Bottom of the lowest band, from local energies, in an orthorhombic lattice with space group Pnnm

A particle in the infinite continuum has H = −∇² + V, where

V = −2 C₁ − 2 C₂ − 2.5 C₃
C₁ = cos x cos y
C₂ = cos x cos z
C₃ = sin x sin y cos z

The coordinates are the phases bᵢ·r of the cell's reciprocal basis, so ∇² = ∂x² + 1.5∂y² + 2∂z², with energies in units of ħ²b₁²/2m. Reciprocal vectors G = (h, j, l) have integer entries, and |G|² = h² + 1.5j² + 2l². Bound the least energy E₀, which is measured from V's mean.

Bounds are rounded outwards (lower ones down, upper ones up). Percentages come from the printed numbers.

Term by term V ≥ −(2×1 + 2×1 + 2.5×1) = −6.5, and subdividing the cell proves V ≥ v = −4.01. To improve on E₀ ≥ −4.01, write H = (∇ + ∇S)†·(∇ + ∇S) + ε, with S real and periodic. Here ε = V + ∇²S − |∇S|² is the local energy of exp(−S). The first term is nonnegative and annihilates exp(−S), so min ε ≤ E₀ ≤ max ε (Barta).

Build S from C₁, C₂ and C₃. Each symmetrized wave C below has −∇²C = tC, so its coefficient in ∇Cᵢ·∇Cⱼ is that in CᵢCⱼ times (tᵢ + tⱼ − t)/2.

wave | t | size at most
C₁ | 2.5 | 1
C₂ | 3 | 1
C₃ | 4.5 | 1
C₄ = cos y cos z | 3.5 | 1
C₅ = cos 2x | 4 | 1
C₆ = sin 2x sin y | 5.5 | 1
C₇ = cos 2y | 6 | 1
C₈ = cos 2x cos y cos z | 7.5 | 1
C₉ = cos 2z | 8 | 1
C₁₀ = cos 2x cos 2y | 10 | 1
C₁₁ = sin 2x sin 2y cos z | 12 | 1
C₁₂ = cos 2x cos 2z | 12 | 1
C₁₃ = sin 2x sin y cos 2z | 13.5 | 1
C₁₄ = cos 2y cos 2z | 14 | 1
C₁₅ = cos 2x cos 2y cos 2z | 18 | 1

C₁² = 1/4 + (1/4) C₅ + (1/4) C₇ + (1/4) C₁₀, so |∇C₁|² = 5/8 + (1/8) C₅ − (1/8) C₇ − (5/8) C₁₀
C₁C₂ = (1/2) C₄ + (1/2) C₈, so ∇C₁·∇C₂ = (1/2) C₄ − (1/2) C₈
C₁C₃ = (1/4) C₁₁, so ∇C₁·∇C₃ = −(5/8) C₁₁
C₂² = 1/4 + (1/4) C₅ + (1/4) C₉ + (1/4) C₁₂, so |∇C₂|² = 3/4 + (1/4) C₅ − (1/4) C₉ − (3/4) C₁₂
C₂C₃ = (1/4) C₆ + (1/4) C₁₃, so ∇C₂·∇C₃ = (1/4) C₆ − (3/4) C₁₃
C₃² = 1/8 − (1/8) C₅ − (1/8) C₇ + (1/8) C₉ + (1/8) C₁₀ − (1/8) C₁₂ − (1/8) C₁₄ + (1/8) C₁₅, so |∇C₃|² = 9/16 − (5/16) C₅ − (3/16) C₇ + (1/16) C₉ − (1/16) C₁₀ + (3/16) C₁₂ + (5/16) C₁₄ − (9/16) C₁₅

For S = s₁C₁ + s₂C₂ + s₃C₃, ε has mean −0.625 s₁² − 0.75 s₂² − 0.5625 s₃², and its terms include C₁ times −2 − 2.5 s₁, C₂ times −2 − 3 s₂ and C₃ times −2.5 − 4.5 s₃.

The coefficients −0.8, −2/3 and −5/9 would make ∇²S cancel V. Tuned for a term-by-term estimate, S = −0.47 C₁ − 0.32 C₂ − 0.55 C₃ gives
ε = −0.38501875 − 0.825 C₁ − 1.04 C₂ − 0.025 C₃ − 0.1504 C₄ + 0.04131875 C₅ − 0.088 C₆ + 0.08433125 C₇ + 0.1504 C₈ + 0.00669375 C₉ + 0.15696875 C₁₀ + 0.323125 C₁₁ + 0.02008125 C₁₂ + 0.264 C₁₃ − 0.09453125 C₁₄ + 0.17015625 C₁₅.
The waves add up to at most 3.4401 in size, so E₀ ≥ −3.826.

Tuned for the true minimum, S = −0.44 C₁ − 0.52 C₂ − 0.37 C₃ gives
ε = −0.40080625 − 0.9 C₁ − 0.44 C₂ − 0.835 C₃ − 0.2288 C₄ − 0.04901875 C₅ − 0.0962 C₆ + 0.04986875 C₇ + 0.2288 C₈ + 0.05904375 C₉ + 0.12955625 C₁₀ + 0.2035 C₁₁ + 0.17713125 C₁₂ + 0.2886 C₁₃ − 0.04278125 C₁₄ + 0.07700625 C₁₅.
At (0, 0, π/2), ε ≈ −1.441, and subdivision proves −1.534 ≤ ε ≤ 1.35 everywhere.

Since min ε is concave in S, it can be maximized numerically, and then proved by subdivision. The listed waves join S in order of their terms' sizes in the last ε above. The shortfall is measured from the upper end of −0.8909 ≤ E₀ ≤ −0.8908, which Ritz's method and a Schur complement give in 606 fully symmetric functions (the ground state is positive, so it has that symmetry).

waves in S | rounded coefficients of C₁, C₂, C₃ | E₀ ≥ | relative shortfall | time
C₁, C₂ and C₃ | −0.44, −0.53, −0.37 | −1.534 | 72% | 0.1 s
+ C₄, C₁₃ | −0.54, −0.50, −0.43 | −1.364 | 53% | 0.2 s
+ C₈, C₁₁, C₁₂ | −0.56, −0.61, −0.43 | −1.229 | 38% | 0.5 s
+ C₅, C₆, C₇, C₉, C₁₀, C₁₄, C₁₅ | −0.66, −0.59, −0.46 | −1.058 | 19% | 0.6 s
+ 15 more from the previous row's ε | −0.73, −0.64, −0.50 | −0.946 | 6.2% | 1.0 s

The dual of the first row minimizes the energy over densities subject only to the uncertainty relation ⟨−∇²⟩ ≥ (25/16) ⟨C₁⟩²/⟨5/8 + (1/8) C₅ − (1/8) C₇ − (5/8) C₁₀⟩ and those for other mixtures of C₁, C₂ and C₃. These means are uncertified:

mean of | relaxed density | ground state
C₁ | 0.50 | 0.38
C₂ | 0.48 | 0.36
C₃ | 0.13 | 0.10
−∇² | 0.77 | 0.82

Second-order perturbation theory gives −2²×(1/4)/2.5 − 2²×(1/4)/3 − 2.5²×(1/8)/4.5 ≈ −0.9069, which is provably too low, by about 1.8% of |E₀|.